Bosons with pair hopping on the chain of fused hexagons at filling 1/2

Each site of the infinite chain of fused hexagons (two legs ABAB…, with rungs between the A sites) holds any number of bosons, n = b†b. An A site (1/2 of all) has 2 leg bonds and 1 rung bond, and a B site has 2 leg bonds.
H = −Σ_leg K_ij − ½ Σ_rung K_ij + Σ u_i, with K_ij = b_i†b_j + 0.2b_i†²b_j² + h.c. and u = n(n − 1).
Bound e, the lowest energy per site at mean density ⟨n⟩ = 1/2.

Bounds and percentage ranges are rounded outwards (lower ends down, upper ends up). Gaps and other percentages come from the printed numbers.

Anderson's bound writes H as a sum of overlapping cluster Hamiltonians h, each at least its lowest level. A chemical potential handles the density: replacing u by v = u + 2n shifts e by 1. Each h conserves N = Σ n, so small N can be diagonalized (levels at or near the minimum are rounded down, to certified floors). For the tail of large N, h is bounded by a sum of one-site floors, since K_ij ≤ κ_i + κ_j with κ = 0.8n + 0.2n².
A leg bond, from A to B, has h = −K₁₂ + 0.4v₁ + ½v₂. On |0, 2⟩, |1, 1⟩, |2, 0⟩ it is [3, −√2, −0.4; −√2, 1.8, −√2; −0.4, −√2, 2.4]. For N = 0…2 the lowest levels are 0, −0.105, 0.022. For whole n the floor is 0.2n² − 0.4n ≥ 0.2n − 0.4 on A and 0.3n² − 0.3n ≥ 0.2n − 0.2 on B, so h ≥ 0.2N − 0.6, which is at least 0 from N = 3 on.
A rung bond has h = −½K₁₂ + 0.2(v₁ + v₂). On |1, 1⟩, |2, 0⟩ (symmetrized) it is [0.8, −1; −1, 1]. For N = 0…2 the lowest levels are 0, −0.1, −0.105. For whole n the floor is 0.1n² − 0.2n ≥ 0.1n − 0.2 on each end, so h ≥ 0.1N − 0.4, which is at least −0.1 from N = 3 on.
So e ≥ −1 − 0.105 + 1/4 × (−0.105) ≥ −1.132.

Trial states bound e from above. The best Gutzwiller product of one-site states that was found has probabilities P(0), P(1), … ≈ 0.550, 0.364, 0.077, 0.009, <0.001, … with |⟨b⟩| = 0.73 on A, and 0.614, 0.325, 0.056, 0.005, <0.001, … with |⟨b⟩| = 0.67 on B. From its unrounded amplitudes, on-site energy 0.181 and hopping −1.196 give e ≤ −1.015. Products of clusters of 2 sites, holding 1/2 of the leg bonds, give −1.018. Matrix-product states of bond dimension 2, 4, 8 and 12 give −1.024, −1.030, −1.031 and −1.031.

In the table, a cluster's bonds first have equal weights within a class, each with its share of its ends. Then each u, n and bond gets its own weight. The chemical potential is optimized for every entry. Sectors up to the listed N (lower for a row's smaller clusters) are certified one by one, on symmetric states, which hold the lowest level by Perron–Frobenius. A star is all the bonds at one site. A double star is a bond and every bond that touches it. A ball of radius 2 has the sites within two steps of one, and their bonds. An asterisk means that the tail's floor is reached, so a higher N could do better. Gaps from the reweighted bounds to −1.031 are relative to T = 1.18, the size of the hopping energy in the matrix-product state.
clusters | sites | N ≤ | states in the largest sector | e ≥ (equal) | e ≥ (reweighted) | gap | seconds
bonds | 2, 2 | 24 | 25 | −1.131 | −1.126 | 8.1% | 0.3
stars | 4, 3 | 12 | 252 | −1.075 | −1.073* | 3.6% | 1
double stars | 5, 6 | 11 | 756 | −1.059 | −1.057 | 2.2% | 2
hexagons | 6 | 11 | 1120 | −1.058 | −1.058 | 2.3% | 0.4
balls of radius 2 | 8, 7 | 17 | 103323 | −1.052 | −1.048 | 1.4% | 92

Once averaged over the lattice's symmetries, a state has the same ⟨n⟩, ⟨u⟩ and ⟨K⟩ throughout each class, and reweighting exploits that. The optimum of the equally weighted balls of radius 2 has these uncertified averages:
part | averages | its best share of the class's u or K
α: 1 A site of degree 3 | ⟨n⟩ = 0.53, ⟨u⟩ = 0.145 | 0.59
β: 2 B sites of degree 2 | ⟨n⟩ = 0.45, ⟨u⟩ = 0.092 | 0.89
γ: 1 A site of degree 3 | ⟨n⟩ = 0.56, ⟨u⟩ = 0.143 | 0.21
δ: 2 A sites of degree 1 | ⟨n⟩ = 0.55, ⟨u⟩ = 0.119 | 0.17
ε: 2 B sites of degree 1 | ⟨n⟩ = 0.46, ⟨u⟩ = 0.090 | 0.08
2 leg bonds α–β | ⟨K⟩ = 1.00 | 0.59
1 rung bond α–γ | ⟨K⟩ = 1.06 | 0.97
2 leg bonds β–δ | ⟨K⟩ = 1.02 | 0.27
2 leg bonds γ–ε | ⟨K⟩ = 1.06 | 0.11
ζ: 1 B site of degree 2 | ⟨n⟩ = 0.44, ⟨u⟩ = 0.102 | 0.02
η: 2 A sites of degree 3 | ⟨n⟩ = 0.55, ⟨u⟩ = 0.152 | 0.02
κ: 2 B sites of degree 1 | ⟨n⟩ = 0.45, ⟨u⟩ = 0.094 | 0.01
λ: 2 A sites of degree 1 | ⟨n⟩ = 0.59, ⟨u⟩ = 0.174 | 0.01
2 leg bonds ζ–η | ⟨K⟩ = 1.02 | 0.02
2 leg bonds η–κ | ⟨K⟩ = 1.04 | 0.01
2 rung bonds η–λ | ⟨K⟩ = 1.19 | 0.03
After reweighting, ⟨u⟩ = 0.134 to 0.154 on A sites, ⟨u⟩ = 0.102 on B sites, ⟨K⟩ = 1.03 on leg bonds and ⟨K⟩ = 1.12 on rung bonds. Leaving the weights of n, of u or of the bonds unoptimized gives −1.050, −1.051 or −1.051. With all weights free, also making equivalent sites agree on every P(n) up to n = 4 adds nothing visible. Thus −1.048 ≤ e ≤ −1.031, and the Gutzwiller bound is too high by 1.3% to 2.8% of T.

With the hopping scaled by s, using reweighted double stars:
s | e ≥ | Gutzwiller e ≤ | its largest |⟨b⟩|
1/4 | −0.220 | −0.184 | 0.64
1/2 | −0.484 | −0.437 | 0.70
3/4 | −0.767 | −0.720 | 0.72
5/4 | −1.352 | −1.317 | 0.74
As e is concave in s, the true hopping energy at s = 1 is at least (−1.352 + 1.031)/0.25 = −1.284 and at most (−1.031 + 0.484)/0.5 = −1.094.